Casimir bounds for spins 3/2 on a trivalent cage of 3 triangles, 3 quadrilaterals, 1 hexagon and 3 heptagons

All 16 sites have spin s = 3/2. H = Σ J Sᵢ·Sⱼ over 24 bonds:
J = 1 on the path 1–2–…–16, 1–4, 1–5, 2–10, 3–13, 6–16, 7–9, 8–11, 12–15, 14–16
Bound E₀, the lowest of its 4.3×10⁹ energies, by splitting H into solvable pieces.

Bounds, including those in the coupled state's steps, are rounded outwards (lower ones down, upper ones up). Gaps, the slack and its shares come from the printed numbers.

If H is a sum of pieces, E₀ is at least the sum of their lowest eigenvalues. S(A) sums the spins on the sites A, so S(A)² = Σ s(s+1) + 2Σ Sᵢ·Sⱼ. Two such spins of sizes a and b, coupled to c (written a ⊗ b → c), have S(A)·S(B) = [c(c+1) − a(a+1) − b(b+1)]/2. Images are under the 6 symmetries generated by (1 4)(2 3)(7 16)(8 15)(9 14)(10 13)(11 12) and (1 8 14)(2 11 13)(3 10 12)(4 9 15)(5 7 16).

Minimizing each bond, E₀ ≥ −24×(3/2)×(3/2 + 1) = −90. That would need S₁·S(2,4,5) = −3×3.75 = −11.25, below its minimum −8.25.

A star is a site with some of its neighbours. A linear program shares the couplings among stars:
  0.5 S₁·S(2,4,5) ≥ −0.5×(3/2)×(9/2 + 1) = −4.125 [6 images]
  0.5 S₂·S(1,3,10) ≥ −0.5×(3/2)×(9/2 + 1) = −4.125 [6 images]
  0.5 S₅·S(1,4,6) ≥ −0.5×(3/2)×(9/2 + 1) = −4.125; likewise S₇·S(6,8,9) and S₁₆·S(6,14,15)
  0.5 S₆·S(5,7,16) ≥ −0.5×(3/2)×(9/2 + 1) = −4.125
Pairs in several pieces get their full J: 2×0.5 = 1 on 1–2, 1–4, 1–5, 2–3, 2–10, 5–6 (and pairs equivalent by symmetry). So E₀ ≥ −6×4.125 − 6×4.125 − 3×4.125 − 4.125 = −66. No weights do better: ⟨Sᵢ·Sⱼ⟩ = −2.25 on 1–2, 2–10, 3–4, 3–13, 8–11, 9–10, 11–12, 12–15, 13–14; −3.25 on 1–4, 8–9, 14–15; −2.75 on 1–5, 4–5, 5–6, 6–7, 6–16, 7–8, 7–9, 14–16, 15–16; −3.75 on 2–3, 10–11, 12–13 obeys all such inequalities at this energy. But it makes S(1,4,5)² = 11.25 + 2×(−3.25 − 2×2.75) = −6.25, below its minimum 0.75.

Adding triangles:
  0.5 S₂·S(1,3,10) ≥ −0.5×(3/2)×(9/2 + 1) = −4.125 [6 images]
  S₆·S(5,7,16) ≥ −(3/2)×(9/2 + 1) = −8.25
  0.5 S(1,4,5)² ≥ 0.5×(1/2)×(3/2) = 0.375; likewise S(7,8,9)² and S(14,15,16)²
  0.5 S₁·S₂ ≥ −0.5×(3/2)×(3/2 + 1) = −1.875; likewise S₃·S₄, S₈·S₁₁, S₉·S₁₀, S₁₂·S₁₅ and S₁₃·S₁₄
Pairs in several pieces get their full J: 2×0.5 = 1 on 1–2, 2–3, 2–10 (and pairs equivalent by symmetry). Subtract the squares' s(s+1) terms, 4.5×3.75 = 16.875. So E₀ ≥ −6×4.125 − 8.25 + 3×0.375 − 6×1.875 − 16.875 = −60. Bicliques such as S(1,3)·S(2,4) gain nothing.

S(A)², S(B)² and S(A)·S(B) commute, so mixed pieces are solvable too, bonded or not:
  −(21/100) S(2,3)·S(1,4,5) + (1/25) S(2,3)² + (37/250) S(1,4,5)² is least at 1 ⊗ 1/2 → 3/2: −(21/100)×(1/2) + (1/25)×2 + (37/250)×(3/4) = 43/500 [3 images]
  (247/500) S₁·S(2,4,5) + (21/200) S(2,4,5)² is least at 3/2 ⊗ 7/2 → 2: (247/500)×(−27/4) + (21/200)×(63/4) = −6723/4000 [6 images]
  (23/50) S₂·S(1,3,10) + (71/1000) S(1,3,10)² is least at 3/2 ⊗ 9/2 → 3: (23/50)×(−33/4) + (71/1000)×(99/4) = −8151/4000 [6 images]
  S₆·S(5,7,16) ≥ −(3/2)×(9/2 + 1) = −33/4
  −(71/500) S₁·S(3,4) + (27/250) S(3,4)² is least at 3/2 ⊗ 0 → 3/2: −(71/500)×0 + (27/250)×0 = 0 [6 images]
  (1/25) S₂·S(1,10) − (71/1000) S(1,10)² is least at 3/2 ⊗ 3 → 3/2: (1/25)×(−6) − (71/1000)×12 = −273/250 [6 images]
  −(71/500) S₂·S₁₁ ≥ −(71/500)×(3/2)×(3/2) = −639/2000; likewise S₂·S₁₃, S₃·S₁₀, S₃·S₁₂, S₁₀·S₁₂ and S₁₁·S₁₃
Pairs in several pieces get their full J: 247/500 + 23/50 + 27/125 + 1/25 − 21/100 = 1 on 1–2; 21/100 + 71/500 − 71/500 − 21/100 = 0 on 1–3; 2×247/500 + 37/125 − 2×71/500 = 1 on 1–4; 247/500 + 37/125 + 21/100 = 1 on 1–5; 71/500 − 71/500 = 0 on 1–10, 2–11; 2×23/50 + 2/25 = 1 on 2–3; 21/100 − 21/100 = 0 on 2–5; 2×23/50 + 2×1/25 = 1 on 2–10 (and pairs equivalent by symmetry). Subtract the squares' s(s+1) terms, (648/125)×(15/4) = 486/25. So E₀ ≥ 3×43/500 − 6×6723/4000 − 6×8151/4000 − 33/4 − 6×273/250 − 6×639/2000 − 486/25 = −14553/250.

Any state's mean energy bounds E₀ from above. A collinear state with 2, 4, 6, 9, 11, 13, 15 down frustrates 1–5, 7–8, 14–16 and gives −21×2.25 + 3×2.25 = −40.5. In a coupled state Sᵢ acts as gᵢS(A) (projection theorem), with g = 1 at first. Joining A to B adds the energy K times the product S(A)·S(B), where K = Σ J gᵢgⱼ over the bonds between them:
  Align S(1,3,10) to 9/2: g = 1/3.
  Align S(4,9,15) to 9/2: g = 1/3.
  Align S(5,7,16) to 9/2: g = 1/3.
  Align S(12,14) to 3: g = 1/2.
  S(5,7,16) with S₆, 9/2 ⊗ 3/2 → 3: product (12 − 24.75 − 3.75)/2 = −8.25, K = 3×1×(1/3) = 1, energy −8.25; g scales by (24.75 − 8.25)/12 = 11/8 and −3/8.
  S(1,3,10) with S₂, 9/2 ⊗ 3/2 → 3: product (12 − 24.75 − 3.75)/2 = −8.25, K = 3×1×(1/3) = 1, energy −8.25; g scales by (24.75 − 8.25)/12 = 11/8 and −3/8.
  S(4,9,15) with S(5,6,7,16), 9/2 ⊗ 3 → 9/2: product (24.75 − 24.75 − 12)/2 = −6, K = 3×1×(1/3)×(11/24) = 11/24, energy −2.75; g scales by (24.75 − 6)/24.75 = 25/33 and 8/33.
  S(1,2,3,10) with S(12,14), 3 ⊗ 3 → 6: product (42 − 12 − 12)/2 = 9, K = 0, energy 0; g scales by 1/2 and 1/2.
  S(4,5,6,7,9,15,16) with S₁₁, 9/2 ⊗ 3/2 → 6: product (42 − 24.75 − 3.75)/2 = 6.75, K = 0, energy 0; g scales by (24.75 + 6.75)/42 = 3/4 and 1/4.
  S(4,5,6,7,9,11,15,16) with S₈, 6 ⊗ 3/2 → 9/2: product (24.75 − 42 − 3.75)/2 = −10.5, K = 1×(1/12) + 1×(25/132) + 1×(1/4) = 23/44, energy −483/88; g scales by (42 − 10.5)/24.75 = 14/11 and −3/11.
  S(4…9,11,15,16) with S₁₃, 9/2 ⊗ 3/2 → 6: product (42 − 24.75 − 3.75)/2 = 6.75, K = 0, energy 0; g scales by (24.75 + 6.75)/42 = 3/4 and 1/4.
  S(1,2,3,10,12,14) with S(4…9,11,13,15,16), 6 ⊗ 6 → 0: product (0 − 42 − 42)/2 = −42, K > 0.54943, energy < −23.076.
So E₀ ≤ −2×8.25 − 2.75 − 483/88 − 23.076 < −47.814, with S = 0.

method | certified E₀ | relative gap to −52.077
24 bonds | ≥ −90.000 | 73%
+ 64 stars | ≥ −66.000 | 27%
+ 3 triangles | ≥ −60.000 | 15%
+ 3 bicliques | ≥ −60.000 | 15%
34 pieces as above | ≥ −58.212 | 12%
best mixed pieces found on pairs, ≤ 6 connected sites, stars or bicliques (0.3 s) | ≥ −58.023 | 11%
SDP, ⟨O†O⟩ ≥ 0 for O linear in the spins (24 moments, <0.1 s) | ≥ −71.475 | 37%
SDP, O quadratic (1280 moments, 3 s) | ≥ −53.112 | 2.0%
collinear | ≤ −40.500 | 22%
coupled | ≤ −47.814 | 8.2%
matrix-product state (80 multiplets kept, S = 0, 5 s) | ≤ −52.077 | 0

Uncertified ⟨Sᵢ·Sⱼ⟩, averaged over images, in the matrix-product state (coupled state in brackets): −2.58 (−2.23) on 1–2, −1.93 (−1.88) on 1–4, −1.28 (−0.87) on 1–5, −2.59 (−2.56) on 2–3, −2.50 (−2.55) on 2–10, −2.62 (−2.75) on 5–6. The last split's slack, −52.077 + 58.212 = 6.135, divides among its pieces by how far their means in that state (from unrounded correlations) exceed their minima:
piece | mean | minimum | share with images
−0.21 S(2,3)·S(1,4,5) + 0.04 S(2,3)² + 0.148 S(1,4,5)² | 0.65 | 0.086 | 28%
−0.142 S₁·S(3,4) + 0.108 S(3,4)² | 0.256 | 0 | 25%
0.494 S₁·S(2,4,5) + 0.105 S(2,4,5)² | −1.514 | −6723/4000 | 16%
0.04 S₂·S(1,10) − 0.071 S(1,10)² | −0.98 | −1.092 | 11%
0.46 S₂·S(1,3,10) + 0.071 S(1,3,10)² | −1.947 | −8151/4000 | 9%
S₆·S(5,7,16) | −7.86 | −8.25 | 6%
−0.142 S₂·S₁₁ | −0.270 | −0.3195 | 5%